Casimir inequalities for a spin-(1, ½) Heisenberg strip with two sites, three triangles and one square per cell

Each cell n ∈ ℤ has spins aₙ and bₙ of lengths 1 and ½ (ħ = 1), and

H = Σₙ [2 (aₙ·bₙ + bₙ·aₙ₊₁ + bₙ·bₙ₊₁) + 3 (aₙ·aₙ₊₁ + aₙ·aₙ₊₂)].

Bound the ground-state energy per cell, e, in exact rationals by adding angular momenta.

Bounds and percentage ranges are rounded outwards (lower ends down, upper ends up), but a fraction's decimal after ≈ is rounded to the nearest. The gap and percentages come from the printed bounds.

Averaged over n, let x = ⟨aₙ·bₙ + bₙ·aₙ₊₁⟩/2, y = ⟨aₙ·aₙ₊₁⟩, z = ⟨aₙ·aₙ₊₂⟩ and u = ⟨bₙ·bₙ₊₁⟩, so that e = 4x + 3y + 3z + 2u. A block here is two groups of spins, with one coupling inside each and one between them. The pairs in a group of total length A add up to [A(A + 1) − Σs(s + 1)]/2, and groups of lengths A ≥ B have a scalar product in [−B(A + 1), AB]. A block's lowest level, averaged over its images under the lattice's symmetries, is a linear inequality on the means, and a linear program combines these.

Single bonds give x ≥ −1, y ≥ −2, z ≥ −2 and u ≥ −3/4, so e ≥ −4 − 6 − 6 − 3/2 = −35/2 = −17.5.

Blocks of three spins:
- With a₁ + a₂ of length 0, 1 or 2, 4 b₁·(a₁ + a₂) + a₁·a₂ is at least 0 − 2 = −2, −4 − 1 = −5 or −6 + 1 = −5, so 8x + y ≥ −5 (the last optimum had −10).
- With b₁ + b₂ of length 0 or 1, a₂·(b₁ + b₂) + 2 b₁·b₂ is at least 0 − 3/2 = −3/2 or −2 + 1/2 = −3/2, so x + u ≥ −3/4 (was −7/4).
- With a₁ + a₃ of length 0, 1 or 2, a₂·(a₁ + a₃) + 2 a₁·a₃ is at least 0 − 4 = −4, −2 − 2 = −4 or −3 + 2 = −1, so y + z ≥ −2 (was −4).
- a₃·(a₁ + a₅) ≥ −1×(2 + 1), so z ≥ −3/2 (was −2).
Then e = (1/4)(8x + y) + 2(x + u) + (11/4)(y + z) + (1/4)z ≥ −5/4 − 3/2 − 11/2 − 3/8 = −69/8 = −8.625. An optimal point is x = −9/16, y = −1/2, z = −3/2, u = −3/16.

Blocks of four spins:
- a₃·(a₁ + b₂ + a₅) ≥ −1×(5/2 + 1), so x + 2z ≥ −7/2 (was −57/16).
- With a₂ + a₃ of length 0, 1 or 2, 2 (a₁ + a₄)·(a₂ + a₃) + 3 a₂·a₃ is at least 0 − 6 = −6, −6 − 3 = −9 or −12 + 3 = −9, so 7y + 4z ≥ −9 (was −19/2).
Then e = (19/116)(8x + y) + (20/29)(x + 2z) + 2(x + u) + (47/116)(7y + 4z) ≥ −95/116 − 70/29 − 3/2 − 423/116 = −243/29 ≈ −8.3793. An optimal point is x = −33/58, y = −13/29, z = −85/58, u = −21/116.

Blocks of five spins:
- With a₂ + a₃ of length 0, 1 or 2, 4 (a₂ + a₃)·(a₁ + b₂ + a₄) + 7 a₂·a₃ is at least 0 − 14 = −14, −14 − 7 = −21 or −28 + 7 = −21, so 8x + 15y + 8z ≥ −21 (was −23).
Then e = (1/5)(8x + 15y + 8z) + (2/5)(x + 2z) + 2(x + u) + (3/5)z ≥ −21/5 − 7/5 − 3/2 − 9/10 = −8. An optimal point is x = −1/2, y = −1/3, z = −3/2, u = −1/4. Such blocks of six gain nothing in x, y, z and u alone.

Bring in the uncoupled p = ⟨aₙ·bₙ₊₁ + bₙ·aₙ₊₂⟩/2, q = ⟨aₙ·bₙ₊₂ + bₙ·aₙ₊₃⟩/2, r = ⟨aₙ·aₙ₊₃⟩ and t = ⟨aₙ·aₙ₊₄⟩, which must cancel in the end:
- With a₁ + a₂ + b₃ + a₅ and b₂ + a₃ of lengths (½, ½), (½, 3/2), (3/2, ½), (3/2, 3/2), (5/2, ½), (5/2, 3/2), (7/2, ½) or (7/2, 3/2), 15 (b₂ + a₃)·(a₁ + a₂ + b₃ + a₅) + 3 (a₁·a₂ + a₁·b₃ + a₁·a₅ + a₂·b₃ + a₂·a₅ + b₃·a₅) + 43 b₂·a₃ is at least −253/4, −25/4, −265/4, −157/4, −265/4, −217/4, −253/4 or −265/4, so 73x + 18y + 30z + 15u + 21p + 18q + 3r + 3t ≥ −265/4.
- With a₁ + a₂ + b₂ + a₄ + a₅ of length ½, 3/2, 5/2, 7/2 or 9/2, 7 a₃·(a₁ + a₂ + b₂ + a₄ + a₅) + 2 (a₁·a₂ + a₁·b₂ + a₁·a₄ + a₁·a₅ + a₂·b₂ + a₂·a₄ + a₂·a₅ + b₂·a₄ + b₂·a₅ + a₄·a₅) is at least −15, −45/2, −49/2, −49/2 or −45/2, so 9x + 18y + 16z + 4p + 2q + 4r + 2t ≥ −49/2.
- With a₁ + b₂ + b₃ + a₅ of length 0, 1, 2 or 3, 3 a₃·(a₁ + b₂ + b₃ + a₅) + a₁·b₂ + a₁·b₃ + a₁·a₅ + b₂·b₃ + b₂·a₅ + b₃·a₅ is at least 0 − 11/4 = −11/4, −6 − 7/4 = −31/4, −9 + 1/4 = −35/4 or −12 + 13/4 = −35/4, so 6x + 6z + u + 2p + 2q + t ≥ −35/4.
- With a₁ + b₁ + b₂ of length 0, 1 or 2, −2 a₄·(a₁ + b₁ + b₂) + a₁·b₁ + a₁·b₂ + b₁·b₂ is at least 0 − 7/4 = −7/4, −2 − 3/4 = −11/4 or −4 + 5/4 = −11/4, so x + u − p − 2q − 2r ≥ −11/4.
- With a₁ + a₂ + b₃ of length ½, 3/2 or 5/2, −5 a₅·(a₁ + a₂ + b₃) + 2 (a₁·a₂ + a₁·b₃ + a₂·b₃) is at least −5/2 − 4 = −13/2, −15/2 − 1 = −17/2 or −25/2 + 4 = −17/2, so 2y − 3p + 2q − 5r − 5t ≥ −17/2.
- With b₂ + b₃ of length 0 or 1, −a₁·(b₂ + b₃) + b₂·b₃ is at least 0 − 3/4 = −3/4 or −1 + 1/4 = −3/4, so u − p − q ≥ −3/4.
- With a₁ + a₄ of length 0, 1 or 2, −4 b₂·(a₁ + a₄) + a₁·a₄ is at least 0 − 2 = −2, −2 − 1 = −3 or −4 + 1 = −3, so −8p + r ≥ −3.
Then e = (763/36360)(73x + 18y + 30z + 15u + 21p + 18q + 3r + 3t) + (1667/12120)(9x + 18y + 16z + 4p + 2q + 4r + 2t) + (343/12120)(6x + 6z + u + 2p + 2q + t) + (33841/36360)(x + u) + (4717/36360)(x + u − p − 2q − 2r) + (37/505)(2y − 3p + 2q − 5r − 5t) + (2711/4545)(u − p − q) + (461/36360)(−8p + r) ≥ −40439/29088 − 81683/24240 − 2401/9696 − 33841/48480 − 51887/145440 − 629/1010 − 2711/6060 − 461/12120 = −34763/4848 ≈ −7.1706.

All two-group blocks of up to six among nine consecutive spins (ordered a₁, b₁, a₂, …), with 12 unknowns, give e ≥ −7.0578 from 10 inequalities, a separate certificate that is not printed. The uncoupled p, q, r and t were picked with hindsight, by trying subsets of the means in this program's certificate.

From above, take products of blocks in which two groups at full length are coupled to their least total spin. The projection theorem gives the moments, and a bond between blocks has their product. Periods of 1, 2, 3 and 4 cells were searched.
- Single spins, repeated every four cells: point a₁, b₂, b₃, a₄ up and b₁, a₂, a₃, b₄ down. Then x = (−6×1/2 + 2×1/2)/8 = −1/4, y = (−2×1 + 2×1)/4 = 0, z = −1 and u = (−2×1/4 + 2×1/4)/4 = 0, so e ≤ −4.
- Pairs: nothing lower was found.
- Up to four spins, repeated every four cells: couple a₁ + b₂ + a₄ (spin 5/2) with a₃ to total spin 3/2, pointing up, so that, for example, ⟨b₂·a₃⟩ = −7/10, ⟨a₁·a₃⟩ = −7/5, ⟨bᶻ₂⟩ = 21/50, ⟨aᶻ₁⟩ = 21/25 and ⟨aᶻ₃⟩ = −3/5; couple b₃ + b₄ + a₆ (spin 2) with b₅ to total spin 3/2, pointing down, so that, for example, ⟨b₃·b₅⟩ = −3/8, ⟨b₅·a₆⟩ = −3/4, ⟨bᶻ₃⟩ = −9/20, ⟨aᶻ₆⟩ = −9/10 and ⟨bᶻ₅⟩ = 3/10. Then x = (63/250 − 4×189/500 + 27/100 − 3/4 − 7/10)/8 = −61/200, y = (−189/250 + 27/50 − 7/5 + 441/625)/4 = −569/2500, z = (−7/5 − 2×189/250 − 63/125)/4 = −427/500 and u = (63/500 − 189/1000 + 1/4 − 3/8)/4 = −47/1000, so e ≤ −11397/2500 = −4.5588.

Numerically, weighted clusters of 10 spins certify e ≥ −6.542 (2 s for the best cluster tried), and a matrix-product state of bond dimension 32 certifies e ≤ −6.004 (1 s). The gap between the rational bounds −7.0578 (from all two-group blocks) and −11397/2500 is 2.50, about 42% of |e| ≈ 6.004. By the numerical bounds, the rational lower bound's own error is 20 to 43% of that gap.

The matrix-product state has x = −0.398, y = −0.301, z = −1.092, u = −0.116, p = 0.405, q = 0.091, r = 0.503 and t = 0.472 (uncertified). Its excess over −34763/4848, which includes its own error, is the sum of each inequality's slack times its multiplier:

inequality | slack | multiplier | product
73x + 18y + 30z + 15u + 21p + 18q + 3r + 3t ≥ −265/4 | 10.346 | 763/36360 | 0.217
9x + 18y + 16z + 4p + 2q + 4r + 2t ≥ −49/2 | 2.786 | 1667/12120 | 0.383
6x + 6z + u + 2p + 2q + t ≥ −35/4 | 1.158 | 343/12120 | 0.033
x + u ≥ −3/4 | 0.236 | 33841/36360 | 0.220
x + u − p − 2q − 2r ≥ −11/4 | 0.643 | 4717/36360 | 0.083
2y − 3p + 2q − 5r − 5t ≥ −17/2 | 1.990 | 37/505 | 0.146
u − p − q ≥ −3/4 | 0.138 | 2711/4545 | 0.082
−8p + r ≥ −3 | 0.263 | 461/36360 | 0.003

These products, from the rounded means, add up to 1.167.

With coupling J on the x and u bonds, e = 2Jx + 3y + 3z + Ju. Keep to coupled pairs. Other blocks then matter too:
- a₃·(a₁ + b₂ + b₃ + a₅) ≥ −1×(3 + 1), so x + z ≥ −2.

J | optimal x, y, z, u | e ≥
0 to 8/5 | −9/28, −3/7, −3/2, −3/7 | −81/14 − (15/14)J
8/5 to 3 | −1/2, −1/3, −3/2, −1/4 | −11/2 − (5/4)J
3 to 12 | −7/12, −1/3, −17/12, −1/6 | −21/4 − (4/3)J